A Delsarte–Yudin test of the harmonic frame {0, 1, 2, 3} modulo 6 as a ground state of 1/r⁶ on ℂP³

N = 6 pure states of a system with 4 levels act as classical particles. Unit vectors x and y have the distance r = √(1 − |⟨x,y⟩|²). The energy E sums 1/r⁶ over all 15 pairs, and E₀ is its minimum. The candidate is the states with amplitudes ω^(ja)/√4, where ω = exp(2πi/6), a runs over 0, 1, 2, 3, and j = 0, …, 5.

Bounds are rounded outwards (lower ones down, upper ones up). Unlike other decimals, differences from a bound (also as percentages) use its printed value, and shares of the slack are rounded so that they add up.

Among the a, the differences 1, 2, …, 3 modulo 6 occur 3, 2, 2 times. So |Σ ω^(ja)|² = 3, 1, 0 for j = 1, …, 3, and dividing by 16 gives the squared overlaps.

With t = |⟨x,y⟩|², a pair has f(t) = 1/(1 − t)³. The zonal polynomials of ℂP³ are P₁ = (4t − 1)/3, P₂ = (15t² − 10t + 1)/6, P₃ = (56t³ − 63t² + 18t − 1)/10, P₄ = (210t⁴ − 336t³ + 168t² − 28t + 1)/15, … Decimals are calculated from unrounded values, and then rounded.
t | partners n | f | P₁ | P₂ | P₃ | P₄
0 | 1 | 1 | −1/3 | 1/6 | −1/10 | 1/15
1/16 | 2 | 4096/3375 | −1/4 | 37/512 | −11/1024 | −377/32768
3/16 | 2 | 4096/2197 | −1/12 | −89/1536 | 271/5120 | −9799/491520
So E/N = ½ Σ n f = 3.578. The candidate's structure factors S_k = 1 + Σ n P_k are S₁ = 0, S₂ = 153/128, S₃ = 63/64, S₄ = 8223/8192, so it's a 1-design. Any configuration's S_k are sums of squares, and for h = Σ c_k P_k,
2E/N = 6c₀ − h(1) + Σ n (f − h) + Σ_(k≥1) c_k S_k.
A bound needs h ≤ f and c₁, c₂, … ≥ 0.

Interpolating f at its own 0, 1/16, 1/16, 3/16, 3/16 gives Newton coefficients 1, 11536/3375, 125696/16875, 16.689, 32.408, and h = 3.6274 + 14.424 P₁ + 18.415 P₂ + 10.431 P₃ + 2.3149 P₄. It proves E₀/N ≥ −13.73, and misses the candidate by (c₂S₂ + c₃S₃ + c₄S₄)/2 ≈ 17.3.

With S₁ = 0 the 5 partners have the mean t = 1/10, so Jensen's inequality suggests a tangent there. At t = 1/10, f = 1000/729 and f′ = 10000/2187, so the tangent is h = 500/243 + (2500/729) P₁. The slack f − h = (100/2187)(t − 1/10)²(187 − 260t + 100t²)/(1 − t)³ is nonnegative on [0, 1). Hence E₀/N ≥ (6c₀ − h(1))/2 = (6 × 500/243 − 4000/729)/2, and
3.429 ≤ E₀/N ≤ 3.578.

These bounds differ by 0.149, which is 4.2% of the upper bound. Of the slack, 28.8% comes from t = 0, 9.0% from t = 1/16 and 62.2% from t = 3/16. The candidate is not a ground state: numerical descent reaches a verified E/N ≤ 3.468, which is below the candidate's E/N by 0.110, or 74% of the gap. So 3.429 ≤ E₀/N ≤ 3.468.